An electron around a charged core in a spherical shell: local-energy bounds

In effective atomic units, H = −½∇² − 1/r acts in the 3D continuum region 2 < r < 6, with ψ = 0 on both walls. Bound E, the lowest level with ℓ = 1, from both sides. Levels are counted within that sector.

Bounds, including intermediate ones, are rounded outwards (lower ones down, upper ones up). Gaps and shortfalls come from the printed numbers.

Since −1/r ≥ −0.5, and the lowest level without it is at least 0.3772, E ≥ −0.1228. Removing the walls at r = 2 and 6 lowers every level, to the Coulomb level n = 1 + 1 = 2, so E ≥ −1²/(2·2²) = −0.1250. A share 0.58 of the kinetic energy holds −1/r above its level n = 2, −0.125/0.58. The other 0.42 sees the empty cavity, whose lowest level exceeds 0.3772, so E ≥ 0.42·0.3772 − 0.125/0.58 ≥ −0.05710.

Put r = 2 + 4x and write the radial function as f(x)/r. On 0 < x < 1,
  Hf = [−(1 + 4x + 4x²)f″ − (8 + 32x)f]/(32 + 128x + 128x²).
The boundary conditions are f(0) = 0 and f(1) = 0. If f > 0 inside, E lies between the extremes of the local energy e = Hf/f (Barta). For e to stay finite, f needs f″(0) = 0 and f″(1) = 0.

Degree 4 allows:
  f = x(1 − x)(1 + x − x²) = x − 2x³ + x⁴,
  f′ = 1 − 6x² + 4x³,
  f″ = −12x + 12x²,
  (32 + 128x + 128x²)·Hf = 4x + 4x² + 16x³ + 8x⁴ − 32x⁵,
  e = (1 + 2x + 6x² + 8x³)/(8 + 40x + 56x² − 32x⁴).
Expand both polynomials in x^j(1 − x)^(4 − j):
j | numerator | denominator | ratio
0 | 1 | 8 | 0.125
1 | 6 | 72 | 0.083
2 | 18 | 224 | 0.080
3 | 30 | 264 | 0.114
4 | 17 | 72 | 0.236
The denominators are positive, so f has no other zero and e is a weighted mean of the ratios. Rows 2 and 4, rounded outwards, prove 0.080 ≤ E ≤ 0.237.

Degree 10 does better:
  f = x(1 − x)(63 + 63x − 61x² − 59x³ + 97x⁴ − 82x⁵ + 56x⁶ − 25x⁷ + 5x⁸) = 63x − 124x³ + 2x⁴ + 156x⁵ − 179x⁶ + 138x⁷ − 81x⁸ + 30x⁹ − 5x¹⁰,
  f′ = 63 − 372x² + 8x³ + 780x⁴ − 1074x⁵ + 966x⁶ − 648x⁷ + 270x⁸ − 50x⁹,
  f″ = −744x + 24x² + 3120x³ − 5370x⁴ + 5796x⁵ − 4536x⁶ + 2160x⁷ − 450x⁸,
  (32 + 128x + 128x²)·Hf = 240x + 936x² + 752x³ − 3254x⁴ + 1892x⁵ − 728x⁶ − 2576x⁷ + 6186x⁸ − 4488x⁹ + 880x¹⁰ + 160x¹¹,
  e = (120 + 588x + 964x² − 663x³ + 283x⁴ − 81x⁵ − 1369x⁶ + 1724x⁷ − 520x⁸ − 80x⁹)/(1008 + 5040x + 7088x² − 816x³ − 6128x⁴ + 1120x⁵ + 1856x⁶ − 2064x⁷ + 2064x⁸ − 1280x⁹ + 320x¹⁰).
Expand both polynomials in x^j(1 − x)^(10 − j):
j | numerator | denominator | ratio
0 | 120 | 1008 | 0.11905
1 | 1788 | 15120 | 0.11825
2 | 11656 | 97808 | 0.11917
3 | 42617 | 358288 | 0.11895
4 | 97226 | 821664 | 0.11833
5 | 146006 | 1233200 | 0.11840
6 | 146034 | 1229856 | 0.11874
7 | 95669 | 806688 | 0.11859
8 | 39510 | 334416 | 0.11815
9 | 9432 | 79344 | 0.11887
10 | 966 | 8208 | 0.11769
Rows 10 and 2, rounded outwards, prove 0.11769 ≤ E ≤ 0.11918.

The next level in the sector is Δ ≈ 0.924 higher. Polynomials fitted to flatten e about a numerical solution's energy, checked exactly, give:
degree | lower | upper | gap/Δ | seconds
6 | 0.110 | 0.128 | 0.019 | 0.009
8 | 0.1180 | 0.1192 | 0.0013 | 0.01
10 | 0.11851 | 0.11863 | 1.3e-4 | 0.02
12 | 0.118564 | 0.118576 | 1.3e-5 | 0.02
15 | 0.11856981 | 0.11857011 | 3.2e-7 | 0.03

At E ≈ 0.1186 the eigenfunction's series begins x − 1.97x³ + 2.76x⁵, and f/63 begins x − 1.97x³ + 0.0317x⁴ + 2.48x⁵. The printed f of degree 10 has ⟨r⟩ ≈ 3.965, against 3.965 for the eigenfunction (both uncertified). Its bounds are 0.0016 Δ apart, while its mean energy is only 9.5e-9 Δ above E (from unrounded values). The comparison bounds fall short of the best upper bound by 0.26 Δ (potential's minimum), 0.26 Δ (free atom) and 0.19 Δ (shared kinetic energy).

Local-energy bounds on the same level with ∂ψ/∂r = −σψ at r = 6:
σ | lower | upper
0 | −0.13521 | −0.13520
0.2 | −0.08320 | −0.08319
2 | 0.05823 | 0.05824
∞ (ψ = 0) | 0.11856 | 0.11857
The level crosses zero between σ = 0.2 and 2.